Local energies for the spin-1/2 XXZ model on a graph of eight sites and 15 bonds

The bonds ⟨ij⟩ are 1–2, 1–3, 1–4, 2–5, 2–6, 2–7, 3–5, 3–7, 3–8, 4–5, 4–6, 4–8, 6–7, 6–8, 7–8. H = Σ J [Δ SᵢᶻSⱼᶻ − SᵢˣSⱼˣ − SᵢʸSⱼʸ], in the sector whose total Sᶻ is N below its maximum. Enclose the lowest eigenvalue E₀ for
  (a) N = 2; J = 4; Δ = 4
  (b) N = 2; J = 4; Δ = 1/2

Bounds are rounded outwards (lower ones down, upper ones up). Percentages come from the rounded numbers as printed.

(a) No off-diagonal element is positive, so by Perron–Frobenius some ground state is nonnegative and has every symmetry. Up to the site permutations (2 3 4)(6 7 8), (1 5) and (2 3)(6 8), the amplitudes (with their weights) are ψ₁ on ↓↓↑↑↑↑↑↑ (6), ψ₂ on ↓↑↑↑↓↑↑↑ (1), ψ₃ on ↓↑↑↑↑↓↑↑ (6), ψ₄ on ↑↓↓↑↑↑↑↑ (3), ψ₅ on ↑↓↑↑↑↓↑↑ (6), ψ₆ on ↑↓↑↑↑↑↑↓ (3), ψ₇ on ↑↑↑↑↑↓↓↑ (3). The weight w counts the configurations that share an amplitude. H is symmetric for the squared norm Σ wψ², and ⟨H⟩ = Σ wψ(Hψ)/Σ wψ². On the amplitudes, H acts as
  (Hψ)₁ = 20ψ₁ − 2ψ₂ − 4ψ₃ − 4ψ₄
  (Hψ)₂ = −12ψ₁ + 12ψ₂
  (Hψ)₃ = −4ψ₁ − 4ψ₅ − 2ψ₆
  (Hψ)₄ = −8ψ₁ − 4ψ₄ − 4ψ₅ − 4ψ₆
  (Hψ)₅ = −4ψ₃ − 2ψ₄ + 10ψ₅ − 2ψ₆ − 2ψ₇
  (Hψ)₆ = −4ψ₃ − 4ψ₄ − 4ψ₅ − 4ψ₆ − 4ψ₇
  (Hψ)₇ = −4ψ₅ − 4ψ₆ + 8ψ₇
The row sums are 10, 0, −10, −20, 0, −20, 0, so E₀ ≥ −20 (Gershgorin).

For any positive ψ, the lowest level is a weighted average of the entry-by-entry ratios Hψ/ψ, as the overlap of ψ with that nonnegative ground state shows. So the least ratio is a lower bound (Barta), while ⟨H⟩ is an upper bound. ψ = (1, 1, 2, 5, 2, 6, 2) gives Hψ = (−10, 0, −24, −60, −14, −68, −16), with ratios of about −10, 0, −12, −12, −7, −11.33, −8. The least gives E₀ ≥ −12, and ⟨H⟩ = (−60 − 288 − 900 − 168 − 1224 − 96)/(6 + 1 + 24 + 75 + 24 + 108 + 12) = −10.944.

ψ = (2, 2, 4, 10, 3, 11, 3) gives Hψ = (−20, 0, −42, −112, −34, −124, −32), with ratios of about −10, 0, −10.5, −11.2, −11.33, −11.27, −10.67. The least gives E₀ ≥ −34/3 ≥ −11.3334, and ⟨H⟩ = (−240 − 1008 − 3360 − 612 − 4092 − 288)/(24 + 4 + 96 + 300 + 54 + 363 + 27) = −2400/217 ≤ −11.0599.

ψ = (15, 8, 30, 80, 24, 89, 24) gives Hψ = (−156, −84, −334, −892, −266, −988, −260), with ratios of about −10.4, −10.5, −11.13, −11.15, −11.08, −11.10, −10.83. The least gives E₀ ≥ −11.15, and ⟨H⟩ = (−14040 − 672 − 60120 − 214080 − 38304 − 263796 − 18720)/(1350 + 64 + 5400 + 19200 + 3456 + 23763 + 1728) ≤ −11.0939.

Hence −11.15 ≤ E₀ ≤ −11.0939, a gap of 0.79% of the trial energy's depth below the best unsymmetrized configuration (at −4). Numerically (uncertified) E₀ ≈ −11.0945, so the lower bound has 99% of the slack.

(b) Now
  (Hψ)₁ = (5/2)ψ₁ − 2ψ₂ − 4ψ₃ − 4ψ₄
  (Hψ)₂ = −12ψ₁ + (3/2)ψ₂
  (Hψ)₃ = −4ψ₁ − (7/2)ψ₃ − 4ψ₅ − 2ψ₆
  (Hψ)₄ = −8ψ₁ − (1/2)ψ₄ − 4ψ₅ − 4ψ₆
  (Hψ)₅ = −4ψ₃ − 2ψ₄ − (1/2)ψ₅ − 2ψ₆ − 2ψ₇
  (Hψ)₆ = −4ψ₃ − 4ψ₄ − 4ψ₅ − (1/2)ψ₆ − 4ψ₇
  (Hψ)₇ = −4ψ₅ − 4ψ₆ − (5/2)ψ₇
The row sums are −15/2, −21/2, −27/2, −33/2, −21/2, −33/2, −21/2, so E₀ ≥ −33/2.

ψ = (3, 3, 5, 5, 4, 6, 4) gives Hψ = (−77/2, −63/2, −115/2, −133/2, −52, −75, −50), with ratios of about −12.83, −10.5, −11.5, −13.3, −13, −12.5, −12.5. The least gives E₀ ≥ −133/10 = −13.3, and ⟨H⟩ = (−693 − 189/2 − 1725 − 1995/2 − 1248 − 1350 − 600)/(54 + 9 + 150 + 75 + 96 + 108 + 48) = −559/45 ≤ −12.4222.

ψ = (10, 9, 15, 18, 14, 20, 14) gives Hψ = (−125, −213/2, −377/2, −225, −171, −254, −171), with ratios of about −12.5, −11.83, −12.57, −12.5, −12.21, −12.7, −12.21. The least gives E₀ ≥ −127/10 = −12.7, and ⟨H⟩ = (−7500 − 1917/2 − 16965 − 12150 − 14364 − 15240 − 7182)/(600 + 81 + 1350 + 972 + 1176 + 1200 + 588) ≤ −12.4617.

ψ = (14, 12, 21, 25, 19, 28, 19) gives Hψ = (−173, −150, −523/2, −625/2, −475/2, −350, −471/2), with ratios of about −12.36, −12.5, −12.45, −12.5, −12.5, −12.5, −12.39. The least gives E₀ ≥ −25/2 = −12.5, and ⟨H⟩ = (−14532 − 1800 − 32949 − 46875/2 − 27075 − 29400 − 26847/2)/(1176 + 144 + 2646 + 1875 + 2166 + 2352 + 1083) ≤ −12.4643.

Hence −12.5 ≤ E₀ ≤ −12.4643, a gap of 0.30% of the trial energy's depth below the best unsymmetrized configuration (at −1/2). Numerically E₀ ≈ −12.4645, so the lower bound has over 99% of the slack.